Weighted clusters for a Kitaev–Heisenberg-type model on the honeycomb lattice, K = (−1, −1, −1), J = 0.1

Spins 1/2 with Pauli matrices σ = (X, Y, Z) sit on the infinite honeycomb lattice. Its 2D cell has eight sites (A1 to A4, B1 to B4), and B3(1,0) is B3 shifted by (1,0) cells. Each cell's twelve bonds form three symmetry classes:
class 1, K₁ = −1: x-bonds A1–B1, A2–B3(1,0), A3–B2(−1,0), A4–B4; y-bonds A1–B1(−1,0), A2–B3, A3–B2, A4–B4(1,0) (making chains)
class 2, K₂ = −1: z-bonds A1–A2, A3–A4 (making dimers)
class 3, K₃ = −1: z-bonds B1–B2, B3–B4(0,−1) (making dimers)
H = Σ K σᵞᵢσᵞⱼ + J Σ σᵢ·σⱼ counts each bond once, with J = 0.1. Here γ is the bond's own axis. Bound the ground-state energy per site, e.

Bounds are rounded outwards (lower ones down, upper ones up), and a tiny safety margin can shift even round values. Unless stated otherwise, gaps and percentages come from the printed numbers.

Let k₁, k₂, k₃ be the means of ⟨σᵞσᵞ⟩ over each class and c₁, c₂, c₃ those of ⟨σ·σ⟩ over each class. Then e = −k₁ − 0.25 k₂ − 0.25 k₃ + 0.1 c₁ + 0.025 c₂ + 0.025 c₃. A symmetry that permutes the bonds' axes permutes X, Y and Z with them, by a rotation that includes time reversal if the permutation is odd. One bond is diagonal in Bell states, with levels 0.7, 1.1, −0.9, −0.9. Term by term, e ≥ −(3/2) × 0.9 = −1.3500.

Any state bounds e from above. These repeat a unit along the given cell vectors, perhaps with commuting or disjoint gates on top, so that interval arithmetic can evaluate them on the infinite lattice.
optimized unit | repeated by | e ≤
eight unentangled spins | (1,0) (0,1) | −0.55 + 10⁻⁶
eight spins with 12 commuting gates exp(−iθSᶻSᶻ), one a bond, in local axes | (1,0) (0,1) | −0.6966
one 16-site cluster | (2,0) (0,1) | −0.6818
one 16-site cluster joined by four 4-site gates | (2,0) (1,−1) | −0.7086

For Anderson's cluster bound, spread one cell's total couplings, −8 for k₁, −2 for k₂, −2 for k₃, 0.8 for c₁, 0.2 for c₂ and 0.2 for c₃, over the matching terms in a cluster, to make an operator W. Averaged over its symmetry copies, ⟨W⟩ = 8e in the ground state, so e ≥ λ/8 for its lowest eigenvalue λ. The weights can be tuned, and other terms added with weights that cancel over equivalent places, since neither changes that average. These are four of 34 clusters tried with tuned weights, each the best trade-off of bound and simplicity in its size range, except III, picked as a weaker contrast:
I, a class-1 bond with its four neighbours: A1, B1, B2, A2, A1(1,0), B1(−1,0)
II, A1 with its three neighbours and four further sites: A1, A2, B1, B1(−1,0), B2, B2(−1,0), A1(1,0), A1(−1,0)
III, a hexagon with two of its six neighbours: A1, A2, B3, A2(−1,0), A1(−1,0), B1(−1,0), B2(−1,0), B4(0,−1)
IV, B1 with its three neighbours and seven further sites: B1, B2, A1, A1(1,0), A2, A2(1,0), B3(1,0), A3, A3(1,0), B1(1,0), B1(−1,0)

The table has certified lower bounds on e, with the number of free weights in brackets. The gap is from a row's best bound to the best trial state's energy, relative to that energy's magnitude, 0.7086.
cluster | sites | bonds by class | equal weights | tuned weights | added pair terms | added four-site terms | gap | seconds
I | 6 | 3+1+1 | −0.8446 | −0.8026 (4) | −0.7964 (19) | −0.7964 (39) | 12% | 0.2
II | 8 | 4+1+2 | −0.8465 | −0.7940 (2) | −0.7831 (12) | not run | 11% | 0.3
III | 8 | 4+2+2 | −0.8246 | none free | −0.8231 (1) | none free | 16% | 0.2
IV | 11 | 8+2+1 | −0.8024 | −0.7657 (6) | −0.7526 (34) | not run | 6.2% | 7
On IV, tuned weights close 39% of the gap from −0.8024 and added pair terms 14%. The 6 sites of I beat the 8 of III by 0.0267.

Number the sites of IV from 1 to 11. Each row's terms share its weight evenly.
for | terms | equal weight | mean in a ground state of that W | tuned weight
k₁ | 1–3, 1–4 | −2 | 0.350 | −4.4
k₁ | 2–8, 2–9 | −2 | 0.475 | −1.41
k₁ | 3–11, 4–10 | −2 | 0.756 | −1.89
k₁ | 5–7, 6–7 | −2 | 0.661 | −0.3
k₂ | 3–5, 4–6 | −2 | 0.487 | −2
k₃ | 1–2 | −2 | 0.700 | −2
c₁ | 1–3, 1–4 | 0.2 | 0.110 | 0.33
c₁ | 2–8, 2–9 | 0.2 | 0.151 | 0.18
c₁ | 3–11, 4–10 | 0.2 | 0.665 | 0.23
c₁ | 5–7, 6–7 | 0.2 | 0.519 | 0.06
c₂ | 3–5, 4–6 | 0.2 | 0.262 | 0.2
c₃ | 1–2 | 0.2 | 0.481 | 0.2
Equal weights let k₁ be 0.350 on 1–3 but 0.756 on the equivalent 3–11. Tuning gives these two terms the weights −2.2 and −0.95, and both means become 0.554 in a mixture of the tuned W's lowest states. With these rounded weights, interval Cholesky factorization proves W ≥ −6.1254, so e ≥ −0.7657.

That optimum still tells apart operators that the lattice makes equivalent. Added terms equalize the sets (a), (b) and (c) in turn, each the best of up to four tried, using seven of the 28 further free weights.
set | added terms | mean just before its turn | weight
(a) | X₁X₈, Y₁Y₉ | −0.002 | −0.01
(a) | X₂X₄, Y₂Y₃ | 0.238 | −0.02
(a) | X₉X₁₀, Y₈Y₁₁ | 0.796 | 0.03
(b) | X₃X₄, Y₃Y₄ | −0.151 | 0.06
(b) | X₅X₆, Y₅Y₆ | −0.032 | 0.07
(b) | X₈X₉, Y₈Y₉ | −0.443 | −0.13
(c) | X₁X₄, Y₁Y₃ | −0.143 | −0.07
(c) | X₂X₈, Y₂Y₉ | −0.038 | 0.1
(c) | X₃X₁₁, Y₄Y₁₀ | −0.257 | −0.01
(c) | X₆X₇, Y₅Y₇ | −0.183 | −0.02
The twelve earlier weights are now −4.35, −1.62, −1.77, −0.26, −2, −2, 0.42, 0.2, 0.17, 0.01, 0.2, 0.2. With this rounding, W ≥ −6.0987, so e ≥ −0.7624, a gain of 0.0033. With unrounded weights, the three steps bring 70%, 12% and 18% of the gain. The table's −0.7526 comes from a separate certificate, with all 34 free weights tuned to seven decimals.

The best lower bound is the table's entry for IV with added pair terms, whose certificate isn't printed. So −0.7526 ≤ e ≤ −0.7086, which is 0.1586 to 0.2026 below the unentangled state's −0.55. Diagonalizing 16 sites with periods (2,0) (0,1) gives an uncertified −0.7409.
uncertified mean | optimum of cluster IV | best trial state | difference × coefficient in e
k₁ | 0.5394 | 0.3859 | 0.1535
k₂ | 0.5464 | 0.7010 | −0.0387
k₃ | 0.5266 | 0.7037 | −0.0443
c₁ | 0.3758 | −0.0539 | −0.0430
c₂ | 0.3332 | 0.6771 | 0.0086
c₃ | 0.3674 | 0.6726 | 0.0076
The last column adds up to 0.0437, which differs from cluster IV's gap of 0.0440 owing to rounding.

Retuning cluster IV, without added terms, at other values of J gives these bounds, beside some of its uncertified means:
J | e ≥ | c₁ | c₂ | c₃
−0.5 | −1.4293 | 0.89 | 0.90 | 0.91
−0.3 | −1.1687 | 0.83 | 0.86 | 0.86
−0.1 | −0.9287 | 0.73 | 0.79 | 0.78
0.3 | −0.7085 | 0.14 | −0.15 | −0.13
0.5 | −0.7501 | −0.34 | −0.31 | −0.31
0.9 | −1.3573 | −1.38 | −1.76 | −1.62
Used as a trial state at another J, the original ground state has energy e + (c₁ + 0.25 c₂ + 0.25 c₃)(J − 0.1), which can't be below that row's bound. Since e ≤ −0.7086, J = 0.3 gives c₁ + 0.25 c₂ + 0.25 c₃ ≥ (−0.7085 + 0.7086)/0.2 ≥ 0.000 and J = −0.1 gives c₁ + 0.25 c₂ + 0.25 c₃ ≤ (−0.9287 + 0.7086)/(−0.2) ≤ 1.101.